Hydrogen near a hard hyperbolic hollow

Let r₁ and r₂ be the distances from z = −5 and z = 5 on the axis. An electron is kept to r₁ − r₂ > 2.5, with ψ = 0 on the boundary and H = −½∇² − 1/r₂, in atomic units. Enclose E, the lowest level with L_z = 2, in the 3D continuum.

Bounds are rounded outwards (lower ones down, upper ones up), as are the least and greatest ratios before they are added. Gaps come from the printed numbers.

Removing the wall gives E ≥ −1/18.

With ξ, η = (r₁ ± r₂)/10 and ψ = (x + iy)² f(ξ)g(η), 2r₁r₂(H − ε)ψ/ψ = α(ξ) + β(η), where
  αf = (1 − ξ²)f″ − 6ξf′ − (50εξ² + 10ξ)f,
  βg = (η² − 1)g″ + 6ηg′ + (50εη² − 10η)g.
For positive f and g that vanish at the wall, min α + min β ≥ 0 proves E ≥ ε, and max α + max β ≤ 0 proves E ≤ ε, since (H − ε)ψ/ψ then has one sign (Barta). Write ε = −p²/50. Put t = (ξ − 1)/(ξ + 1) in f and η = 1 − 0.75t in g, with derivatives in t from now on. The form f = e^(−pξ)(ξ + 1)^σ u(t), with σ = 5/p − 3, keeps α bounded. When a quotient's numerator and denominator are expanded in t^j(1 − t)^(n − j), it is a weighted mean of the ratios of their coefficients.

At p = 1.38:
  4761αu = −(4761t − 9522t² + 4761t³)u″ − (14283 − 29868.72t − 10695t²)u′ − (8023.0716 + 7783t)u,
  u = 9 + 2t,
  α = (−100773.6444 − 26355.7032t + 5824t²)/[4761(9 + 2t)],
  with ratios −100773.6444/42849 ≈ −2.352, −227902.992/95220 ≈ −2.393, −121305.3476/52371 ≈ −2.316.
  6βg = −(16t − 6t²)g″ − (48 − 36t)g′ − (71.4264 − 62.1396t + 6.42735t²)g, and a finite β needs g″(1) = −(6/5)g′(1),
  g = (1 − t)(21 − 17t + 7t² − t³) = 21 − 38t + 24t² − 8t³ + t⁴,
  β = (324.0456 − 96.8196t − 371.33235t² + 399.66855t³ − 107.13105t⁴ + 6.42735t⁵)/[6(21 − 17t + 7t² − t³)],
  with ratios 324.0456/126 ≈ 2.572, 1523.4084/528 ≈ 2.885, 2481.84525/894 ≈ 2.776, 1945.2099/768 ≈ 2.533, 811.1586/336 ≈ 2.414, 154.8585/60 ≈ 2.581.
Since −2.40 + 2.41 > 0, E ≥ −0.03809.

At p = 1.35:
  729αu = −(729t − 1458t² + 729t³)u″ − (2187 − 4368.6t − 1755t²)u′ − (1595.4975 + 1387t)u,
  u = 4 + t,
  α = (−8568.99 − 2774.8975t + 368t²)/[729(4 + t)],
  with ratios −8568.99/2916 ≈ −2.939, −19912.8775/6561 ≈ −3.035, −10975.8875/3645 ≈ −3.011.
  96βg = −(256t − 96t²)g″ − (768 − 576t)g′ − (1134.96 − 982.44t + 98.415t²)g,
  g = (1 − t)(31 − 24t + 9t² − t³) = 31 − 55t + 33t² − 10t³ + t⁴,
  β = (7056.24 + 670.68t − 11116.065t² + 8882.88t³ − 1868.175t⁴ + 98.415t⁵)/[96(31 − 24t + 9t² − t³)],
  with ratios 7056.24/2976 ≈ 2.371, 35951.88/12576 ≈ 2.859, 62129.055/21408 ≈ 2.902, 50121.165/18432 ≈ 2.719, 20513.31/8064 ≈ 2.544, 3723.975/1440 ≈ 2.586.
Since −2.93 + 2.91 < 0, E ≤ −0.03645.

Polynomials fitted to flatten α and β do better, and are checked exactly. Numerical solutions guide the fits and each ε. The ranges are taken at ε ≈ E, and gaps are relative to the free level's binding 1/18.
degree | range of α | range of β | lower | upper | relative gap | seconds
2 | 4.2e-4 | 7.4 | −0.055 | −0.027 | 0.50 | 0.2
3 | 3.3e-6 | 0.97 | −0.0400 | −0.0367 | 0.059 | 0.1
4 | 8.0e-8 | 0.17 | −0.03746 | −0.03697 | 0.0088 | 0.1
6 | 2.5e-10 | 0.0019 | −0.0372057 | −0.0372003 | 9.7e-5 | 0.1
8 | 2.1e-12 | 4.0e-5 | −0.03720311 | −0.03720299 | 2.2e-6 | 0.1
11 | 1.6e-14 | 1.3e-7 | −0.03720305094 | −0.03720305056 | 6.8e-9 | 0.2
α and β approach the separation constants −2.702 and 2.702 (uncertified).

Scaling the wall and both foci together:
nucleus's z | lower | upper
3.5 | −0.032174 | −0.032173
4.5 | −0.035479 | −0.035478
5 | −0.037204 | −0.037203
7 | −0.043705 | −0.043704